Nucleation of superconductivity in a film in a uniform magnetic field

The linearized Ginzburg–Landau operator H = −∂²/∂x² + (−i∂/∂y − A(x))² acts in the continuum strip, with ∂ψ/∂x = 0 at x = 0 and ψ = 0 at x = 2. The field B = A′ is 1 for 0 < x < 2, and A(0) = 0. Enclose E, the bottom of the spectrum.

Bounds are rounded outwards (lower ones down, upper ones up), and the least values of G and the parabolas' minima are rounded down. Gaps come from the printed numbers.

Here A = x. For ψ = e^(iky)f(x), the potential for f is (A − k)², with lowest level E(k).

From above, take f = 6 − x − x² on 0 < x < 2.
x | ∫f² | ∫f′² | ∫Af² | ∫A²f²
0 to 2 | 496/15 | 62/3 | 292/15 | 1808/105
The best k is ⟨A⟩ ≈ 0.5887, with energy 0.6250 + 0.5207 − 0.3466, so E ≤ 0.800.

At k = 0.6, for any continuous F, expanding ∫(f′ + Ff)² ≥ 0 bounds E(k) by the least of G = F′ − F² + (A − 0.6)².
x | F | G | least
0 to 0.25 | 0.44x | 0.8 − 1.2x + 0.8064x² | 0.550
0.25 to 0.5 | −0.04 + 0.6x | 0.9584 − 1.152x + 0.64x² | 0.542
0.5 to 0.75 | −0.1 + 0.72x | 1.07 − 1.056x + 0.4816x² | 0.548
0.75 to 1 | −0.16 + 0.8x | 1.1344 − 0.944x + 0.36x² | 0.550
1 to 1.25 | −0.2 + 0.84x | 1.16 − 0.864x + 0.2944x² | 0.540
1.25 to 1.5 | −0.25 + 0.88x | 1.1775 − 0.76x + 0.2256x² | 0.545
1.5 to 1.75 | −0.25 + 0.88x | 1.1775 − 0.76x + 0.2256x² | 0.537
1.75 to 2 | −0.25 + 0.88x | 1.1775 − 0.76x + 0.2256x² | 0.538
The boundary term has the right sign, as F(0) = 0 ≥ 0, so E(0.6) ≥ 0.537, against an uncertified estimate of 0.781.

A ranges from 0 to 2, and beyond those k the potential only rises. In between, E(k) − k² is a minimum of functions linear in k, so it's concave and lies above its chords. Fine step potentials bound E(k) at each node:
k | E(k) ≥ | parabola below E back to the last node (rounded) | its minimum
0 | 1.074 | – | –
0.5 | 0.785 | k² − 1.0780k + 1.0740 | 0.785 at 0.5
0.6 | 0.781 | k² − 1.1400k + 1.1050 | 0.780 at 0.57
0.9 | 0.873 | k² − 1.1933k + 1.1370 | 0.781 at 0.6
2 | 2.528 | k² − 1.3955k + 1.3189 | 0.873 at 0.9
The weakest stretch, 0.5 to 0.6, gives E ≥ 0.780.

Finite elements at k = 0.575 give E ≤ 0.780841. Adding nodes where the bound is weakest, with each E(k) bounded to five places:
nodes | weakest k | lower | gap/max abs(B) | seconds
2 | 0.64 | 0.66 | 0.12 | 0.04
4 | 0.54 | 0.7782 | 0.0026 | 0.07
6 | 0.58 | 0.780784 | 5.7e-5 | 0.1
With 6 nodes, the parabolas stay above the unrounded upper bound outside [0.5, 0.6], so any minimizing k lies there.

At k = 0.575, ⟨x⟩ ≈ 0.57, ⟨(A − k)²⟩ ≈ 0.159 and E″ ≈ 1.8 (uncertified). The commutator bound H ≥ B ≥ 1 is false here, as it omits a boundary term.